Exactly solvable pieces for the spin-1 Heisenberg model on the frustrated bilayer breathing kagome lattice, J = (1, 3/4, 1/3, 3/4, 1/2)

Spins 1 sit on the infinite frustrated bilayer breathing kagome lattice. Its 2D cell has six sites (A1 to A6), and A4(0,−1) is A4 shifted by (0,−1) cells. Each cell's 27 bonds form five symmetry classes:
class 1, J₁ = 1: A1–A4, A1–A5, A2–A3, A2–A6, A3–A6, A4–A5 (in a layer, making triangles)
class 2, J₂ = 3/4: A1–A4(0,−1), A1–A5(1,−1), A2–A3(0,−1), A2–A6(1,−1), A3–A6(1,0), A4–A5(1,0) (in a layer, making triangles)
class 3, J₃ = 1/3: A1–A2, A3–A4, A5–A6 (rungs, making dimers)
class 4, J₄ = 3/4: A1–A3, A1–A6, A2–A4, A2–A5, A3–A5, A4–A6 (diagonals between the layers, making hexagons)
class 5, J₅ = 1/2: A1–A3(0,−1), A1–A6(1,−1), A2–A4(0,−1), A2–A5(1,−1), A3–A5(1,0), A4–A6(1,0) (diagonals between the layers, making hexagons)
H = Σ J Sᵢ·Sⱼ counts each bond once, with ħ = 1. Bound the ground-state energy per site, e.

Decimal bounds are rounded outwards (lower ones down, upper ones up). Gaps and percentages come from the printed numbers.

Let cₖ be the mean of ⟨S·S⟩ over class k. The classes have 1, 1, 1/2, 1 and 1 bonds per site, so e = c₁ + (3/4)c₂ + (1/6)c₃ + (3/4)c₄ + (1/2)c₅. An operator inequality on a small piece, averaged over its symmetry copies, constrains c₁, c₂, c₃, c₄ and c₅ in any state. Minimizing e under such constraints gives a lower bound. A piece's sites are numbered as listed, and a sum of spins shares its letter with its quantum number.

Single bonds allow −2 ≤ c₁, c₂, c₃, c₄, c₅ ≤ 1, so e ≥ −19/3, with the optimum c = (−2, −2, −2, −2, −2).

Stars.
(a) On the six-arm star {A1, A3, A4, A5, A6, A4(0,−1), A5(1,−1)}, K = S₂+…+S₇ and T = S₁+K give S₁·K = (1/2)T(T+1) − (1/2)K(K+1) − 1, with minimum −7 at (K, T) = (6, 5) (next −6 at (5, 4), then −5 at (4, 3)). Its bonds 1–3, 1–4 (class 1), 1–6, 1–7 (class 2) and 1–2, 1–5 (class 4) give 2c₁ + 2c₂ + 2c₄ ≥ −7, which the last optimum's −12 violates.
(b) The six-arm star {A1, A4, A5, A3(0,−1), A4(0,−1), A5(1,−1), A6(1,−1)} has the levels of (a). Its bonds 1–2, 1–3 (class 1), 1–5, 1–6 (class 2) and 1–4, 1–7 (class 5) give 2c₁ + 2c₂ + 2c₅ ≥ −7, which the last optimum's −12 violates.
(c) On the seven-arm star {A1, A2, A3, A4, A5, A6, A3(0,−1), A6(1,−1)}, K = S₂+…+S₈ and T = S₁+K give S₁·K = (1/2)T(T+1) − (1/2)K(K+1) − 1, with minimum −8 at (K, T) = (7, 6) (next −7 at (6, 5), then −6 at (5, 4)). Its bonds 1–4, 1–5 (class 1), 1–2 (class 3), 1–3, 1–6 (class 4) and 1–7, 1–8 (class 5) give 2c₁ + c₃ + 2c₄ + 2c₅ ≥ −8, which the last optimum's −14 violates.
(d) The seven-arm star {A1, A2, A3, A4, A5, A6, A4(0,−1), A5(1,−1)} has the levels of (c). Its bonds 1–4, 1–5 (class 1), 1–7, 1–8 (class 2), 1–2 (class 3) and 1–3, 1–6 (class 4) give 2c₁ + 2c₂ + c₃ + 2c₄ ≥ −8, which the last optimum's −14 violates.
By (a), (b), (c) and (d), e = (5/24)(2c₁ + 2c₂ + 2c₄) + (1/8)(2c₁ + 2c₂ + 2c₅) + (1/8)(2c₁ + c₃ + 2c₄ + 2c₅) + (1/24)(2c₁ + 2c₂ + c₃ + 2c₄) ≥ −35/24 − 7/8 − 1 − 1/3 = −11/3, now at c = (−3/2, −1, −1, −1, −1).

Simplices.
(e) On the triangle {A1, A4(0,−1), A5(1,−1)}, T = S₁+S₂+S₃ gives S₁·S₂ + S₁·S₃ + S₂·S₃ = (1/2)T(T+1) − 3, with minimum −3 at T = 0 (next −2 at 1, then 0 at 2). Its three bonds of class 2 give 3c₂ ≥ −3, which the last optimum's −3 just meets.
(f) The triangle {A1, A4, A5} has the levels of (e). Its three bonds of class 1 give 3c₁ ≥ −3, which the last optimum's −9/2 violates.
(g) On the 6-site simplex {A1, A2, A3(0,−1), A4(0,−1), A5(1,−1), A6(1,−1)}, T = S₁+…+S₆ gives (the sum of all pairs' products among S₁, S₂, S₃, S₄, S₅, S₆) = (1/2)T(T+1) − 6, with minimum −6 at T = 0 (next −5 at 1, then −3 at 2). Its six class-2, three class-3 and six class-5 bonds give 6c₂ + 3c₃ + 6c₅ ≥ −6, which the last optimum's −15 violates.
(h) The 6-site simplex {A1, A2, A3, A4, A5, A6} has the levels of (g). Its six class-1, three class-3 and six class-4 bonds give 6c₁ + 3c₃ + 6c₄ ≥ −6, which the last optimum's −18 violates.
By c₃ ≤ 1, (e), (f), (g) and (h), e = (11/24)(−c₃) + (1/12)(3c₂) + (1/12)(3c₁) + (1/12)(6c₂ + 3c₃ + 6c₅) + (1/8)(6c₁ + 3c₃ + 6c₄) ≥ −11/24 − 1/4 − 1/4 − 1/2 − 3/4 = −53/24, now at c = (−1, −1, 1, −1/2, −1/2).

Complete multipartite pieces gain nothing, as c = (−1, −1, 1, −1/2, −1/2) still satisfies all 33 inequalities kept for these pieces, which aren't listed here.

Pieces with weighted inner bonds.
(i) On the 7-site piece {A1, A4(0,−1), A5(1,−1), A3, A4, A5, A6}, K = S₂+S₃, L = S₄+S₅+S₆+S₇, M = K+L and T = S₁+M give 6S₁·M + 2(S₄·S₅ + S₄·S₆ + S₄·S₇ + S₅·S₆ + S₅·S₇ + S₆·S₇) + 3S₂·S₃ = 3T(T+1) − 3M(M+1) + L(L+1) + (3/2)K(K+1) − 20, with minimum −29 at (K, L, M, T) = (1, 2, 3, 2), (1, 3, 4, 3), (2, 2, 4, 3) and (2, 3, 5, 4) (next −27). Its four class-1, three class-2, two class-3 and four class-4 bonds, counted with their weights, give 16c₁ + 15c₂ + 4c₃ + 16c₄ ≥ −29, which the last optimum's −35 violates.
(j) The 7-site piece {A1, A4, A5, A3(0,−1), A4(0,−1), A5(1,−1), A6(1,−1)} has the levels of (i). Its three class-1, four class-2, two class-3 and four class-5 bonds, counted with their weights, give 15c₁ + 16c₂ + 4c₃ + 16c₅ ≥ −29, which the last optimum's −35 violates.
(k) On the 9-site piece {A1, A3, A4, A5, A6, A3(0,−1), A4(0,−1), A5(1,−1), A6(1,−1)}, K = S₂+S₃+S₄+S₅, L = S₆+S₇+S₈+S₉, M = K+L and T = S₁+M give 3S₁·M + S₆·S₇ + S₆·S₈ + S₆·S₉ + S₇·S₈ + S₇·S₉ + S₈·S₉ + S₂·S₃ + S₂·S₄ + S₂·S₅ + S₃·S₄ + S₃·S₅ + S₄·S₅ = (3/2)T(T+1) − (3/2)M(M+1) + (1/2)L(L+1) + (1/2)K(K+1) − 11, with minimum −17 at (K, L, M, T) = (2, 2, 4, 3), (2, 3, 5, 4) and (3, 3, 6, 5) (next −16), up to swapping like groups of sites. Its four class-1, four class-2, four class-3, four class-4 and four class-5 bonds, counted with their weights, give 8c₁ + 8c₂ + 4c₃ + 8c₄ + 8c₅ ≥ −17, which the last optimum's −20 violates.
By c₃ ≤ 1, (h), (i), (j) and (k), e = (5/24)(−c₃) + (1/24)(6c₁ + 3c₃ + 6c₄) + (1/60)(16c₁ + 15c₂ + 4c₃ + 16c₄) + (1/60)(15c₁ + 16c₂ + 4c₃ + 16c₅) + (7/240)(8c₁ + 8c₂ + 4c₃ + 8c₄ + 8c₅) ≥ −5/24 − 1/4 − 29/60 − 29/60 − 119/240 = −461/240, now at c = (−1, −3/5, 1, −1/2, −21/40).

Trial states give upper bounds.
Point the spins in a plane, with A1 at 0°, A2 at 0°, A3 at 120°, A4 at 120°, A5 at 240°, A6 at 240° in every cell. Then c₁ = cos 120°, c₂ = cos 120°, c₃ = cos 0°, c₄ = cos 120° and c₅ = cos 120°, so e ≤ −4/3 < −1.3333.
Put A4, A5 and A6 down and A1, A2 and A3 up in every cell. Then 4 of 6, 4 of 6, 1 of 3, 4 of 6 and 4 of 6 bonds are antiparallel, so c = (−1/3, −1/3, 1/3, −1/3, −1/3) and e ≤ −17/18 < −0.9444.
On each antiparallel bond of class 1, 2, 4 or 5, with i up and j down, now apply exp(−2iθ SˣᵢSʸⱼ), and write s = sin θ, u = cos θ. These gates commute, and a partner of spin S shortens a site's mean spin by u^(2S). Summing 2S over a site's partners gives m = 12 (A1, A2, A5, A6) and 8 (A3, A4). With g = uᵐ⁻¹, a gated bond's ⟨S·S⟩ is multiplied by gᵢgⱼ + s(gᵢ + gⱼ), and any other's by u^(2S) for each partner that its ends don't share:
  c₁ = (1/3)u¹² − (1/3)u¹⁸ − (1/3)u²² − (1/3)su⁷ − su¹¹
  c₂ = (1/3)u¹² − (1/3)u¹⁸ − (1/3)u²² − (1/3)su⁷ − su¹¹
  c₃ = 2/3 − (1/3)u¹⁶
  c₄ = (1/3)u¹² − (1/3)u¹⁸ − (1/3)u²² − (1/3)su⁷ − su¹¹
  c₅ = (1/3)u¹² − (1/3)u¹⁸ − (1/3)u²² − (1/3)su⁷ − su¹¹
At s = 0.13, c ≈ (−0.42054, −0.42054, 0.37582, −0.42054, −0.42054) and e ≤ −1.1989.
Or isolate the triangles {A1, A4, A5} and {A2, A3, A6}, repeated in every cell. Rotation-averaged ground states make all other bonds vanish. On {A1, A4, A5}, the levels are those of (e). So e ≤ (−2 × 3)/6 = −1.

Each row keeps the pieces above it, except in the last column. Gaps run from the exact fractions above to the −4/3 of the coplanar state, relative to its magnitude.
pieces added | inequalities kept for these pieces (the strongest for each left side) | e ≥ | gap | e ≥ from these and single bonds
single bonds | 10 | −6.3334 | 375% | −6.3334
stars | 80 | −3.6667 | 175% | −3.6667
simplices | 12 | −2.2084 | 66% | −2.2084
complete multipartite pieces | 33 | −2.2084 | 66% | −3.7292
pieces with weighted inner bonds | 2321 | −1.9209 | 44% | −1.9209
The last column also rests on:
  4c₁ + 3c₃ + 6c₄ ≥ −8, from equal weights on the complete multipartite graph of 1 + 1 + 2 + 2 sites {A3, A4, A1, A5, A2, A6}
  4c₂ + 3c₃ + 6c₅ ≥ −8, from equal weights on the complete multipartite graph of 1 + 1 + 2 + 2 sites {A3(0,−1), A4(0,−1), A1, A5(1,−1), A2, A6(1,−1)}
  4c₁ + 4c₂ + 4c₄ + 4c₅ ≥ −18, from equal weights on the complete bipartite graph of 2 + 8 sites {A1, A2, A3, A4, A5, A6, A3(0,−1), A4(0,−1), A5(1,−1), A6(1,−1)}
  6c₁ + 2c₃ + 6c₄ ≥ −7, from weights 2 (1–2, 1–3, 1–4, 1–5) and 1 (2–3, 2–4, 2–5, 3–4, 3–5, 4–5) on the 5-site simplex {A1, A3, A4, A5, A6}
  for complete multipartite pieces, e = (25/72)c₁ + (19/72)c₂ + (7/144)(4c₁ + 3c₃ + 6c₄) + (1/144)(4c₂ + 3c₃ + 6c₅) + (11/96)(4c₁ + 4c₂ + 4c₄ + 4c₅) ≥ −25/36 − 19/36 − 7/18 − 1/18 − 33/16 = −179/48
  for pieces with weighted inner bonds, e = (1/6)(−c₃) + (1/24)(6c₁ + 2c₃ + 6c₄) + (1/60)(16c₁ + 15c₂ + 4c₃ + 16c₄) + (1/60)(15c₁ + 16c₂ + 4c₃ + 16c₅) + (7/240)(8c₁ + 8c₂ + 4c₃ + 8c₄ + 8c₅) ≥ −1/6 − 7/24 − 29/60 − 29/60 − 119/240 = −461/240
Of the inequalities kept in all rows together, 2431 aren't printed above, as no bound in the table needs them.

So −1.9209 ≤ e ≤ −1.3333. The coplanar state, with c = (−1/2, −1/2, 1, −1/2, −1/2), leaves slack 0 in c₃ ≤ 1, 3 in (h), 19/2 in (i), 19/2 in (j) and 5 in (k). Multiplied by 5/24, 1/24, 1/60, 1/60 and 7/240, that is 0%, 21%, 27%, 27% and 25% of the gap of 47/80. With e ≤ −4/3, single bonds and the lettered inequalities force c₁ ≥ −1.000; c₂ ≥ −1.000; c₃ ≥ −0.910; c₄ ≤ 0.500; c₅ ≤ 0.688.